Two strictly correlated electrons in a dot of 15 squares

In the continuous plane, the density ρ is constant on unit squares, listed with their lowest corners: A (1,0) 0.05, B (2,0) 0.15, C (3,0) 0.2, D (4,0) 0.35, E (0,1) 0.05, F (1,1) 0.1, G (2,1) 0.35, H (3,1) 0.15, J (4,1) 0.15, K (5,1) 0.1, L (1,2) 0.05, M (2,2) 0.1, P (3,2) 0.1, Q (4,2) 0.05, R (3,3) 0.05. Pairs at distance d repel with w = 1/d. V is the least mean repulsion of any plan, a joint distribution of the 2 positions with density ρ.

Bounds on V are rounded outwards (lower ones down, upper ones up). Gaps come from the printed numbers.

With ∫rρ = (6.6, 2.65) and ∫r²ρ ≈ 29.53, the mean d² of a pair is at most about 2(29.53 − 50.58/2) = 8.48, which would need a fixed centre of mass. As w is falling and convex in d², V ≥ 0.343.

A plan on cell centres becomes a continuous one, with the same distances, when all particles slide together across their cells. This one gives V ≤ 0.408:
probability | cells | d² | repulsion, rounded
0.05 | AH | 5 | 0.447
0.1 | BJ | 5 | 0.447
0.05 | BQ | 8 | 0.354
0.05 | CL | 8 | 0.354
0.1 | CP | 4 | 0.500
0.05 | CR | 9 | 0.333
0.25 | DG | 5 | 0.447
0.1 | DM | 8 | 0.354
0.05 | EH | 9 | 0.333
0.05 | FH | 4 | 0.500
0.05 | FJ | 9 | 0.333
0.1 | GK | 9 | 0.333

For a lower bound, take any plan and round each coordinate up or down at random, independently and without bias, to a mesh of spacing h. That adds a variance of h²/6 on average, so if w″ ≤ κ the repulsion rises by at most κh²/6 for each pair and axis, or κh²/3 in all. Lowering 1/d to (3c² − d²)/(2c³) for d < c makes κ = 2/c³. Whatever the plan, each cell's weight goes equally to its corners, giving node occupations m. So for any potential u on the nodes, the rounded plan costs at least the mesh bound, Σmu + min(repulsion − Σu), minimized over all their configurations. For h = 1 and c = 2.7, with an optimal u rounded:
y = 0, x = 1, 2, 3, 4, 5: m = 0.0125, 0.05, 0.0875, 0.1375, 0.0875; u = 0.06, 0.136, 0.203, 0.186, 0.111
y = 1, x = 0, 1, 2, 3, 4, 5, 6: m = 0.0125, 0.05, 0.1625, 0.2125, 0.2125, 0.15, 0.025; u = 0.007, 0.091, 0.203, 0.288, 0.262, 0.15, 0.065
y = 2, x = 0, 1, 2, 3, 4, 5, 6: m = 0.0125, 0.05, 0.15, 0.175, 0.1125, 0.075, 0.025; u = 0, 0.074, 0.186, 0.262, 0.237, 0.133, 0.048
y = 3, x = 1, 2, 3, 4, 5: m = 0.0125, 0.0375, 0.0625, 0.05, 0.0125; u = 0.035, 0.111, 0.15, 0.133, 0.086
y = 4, x = 3, 4: m = 0.0125, 0.0125; u = 0.065, 0.048
Rounded down, Σmu is 0.3776 and the minimum is −0.0205, with particles at (3, 1) and (5, 3).

Finer meshes, with upper bounds from sliding plans across cells of side h (the best of which stands for V in gap/V), give
h | nodes | c | mesh bound | κh²/3, rounded up | V ≥ | V ≤ | gap/V | time
1 | 26 | 2.7 | 0.357 | 0.034 | 0.323 | 0.408 | 22% | 0.02 s
1/2 | 81 | 2.6 | 0.3693 | 0.0095 | 0.3598 | 0.3874 | 7.3% | 0.03 s
1/3 | 166 | 2.5 | 0.3739 | 0.0048 | 0.3691 | 0.3833 | 3.7% | 0.07 s
1/4 | 281 | 2.5 | 0.3745 | 0.0027 | 0.3718 | 0.3818 | 2.6% | 0.1 s
1/6 | 601 | 2.4 | 0.3771 | 0.0014 | 0.3757 | 0.3810 | 1.4% | 0.8 s
1/8 | 1041 | 2.4 | 0.3773 | 0.0008 | 0.3765 | 0.3806 | 1.1% | 2 s

Averages over the finest plan (uncertified):
one electron in | its partner's position | distance
A, around (1.5, 0.5) | (3.8, 1.7) | 2.6
B, around (2.5, 0.5) | (4.3, 2.2) | 2.5
C, around (3.5, 0.5) | (2.8, 2.8) | 2.7
D, around (4.5, 0.5) | (2.4, 1.8) | 2.5
E, around (0.5, 1.5) | (3.5, 1.3) | 3.1
F, around (1.5, 1.5) | (4.2, 1.1) | 2.8
G, around (2.5, 1.5) | (4.8, 0.8) | 2.6
H, around (3.5, 1.5) | (2.1, 1.0) | 2.8
J, around (4.5, 1.5) | (2.0, 1.0) | 2.6
K, around (5.5, 1.5) | (2.8, 1.2) | 2.7
L, around (1.5, 2.5) | (3.8, 0.8) | 2.9
M, around (2.5, 2.5) | (3.9, 0.4) | 2.6
P, around (3.5, 2.5) | (3.1, 0.2) | 2.5
Q, around (4.5, 2.5) | (2.7, 0.6) | 2.6
R, around (3.5, 3.5) | (3.2, 0.7) | 2.8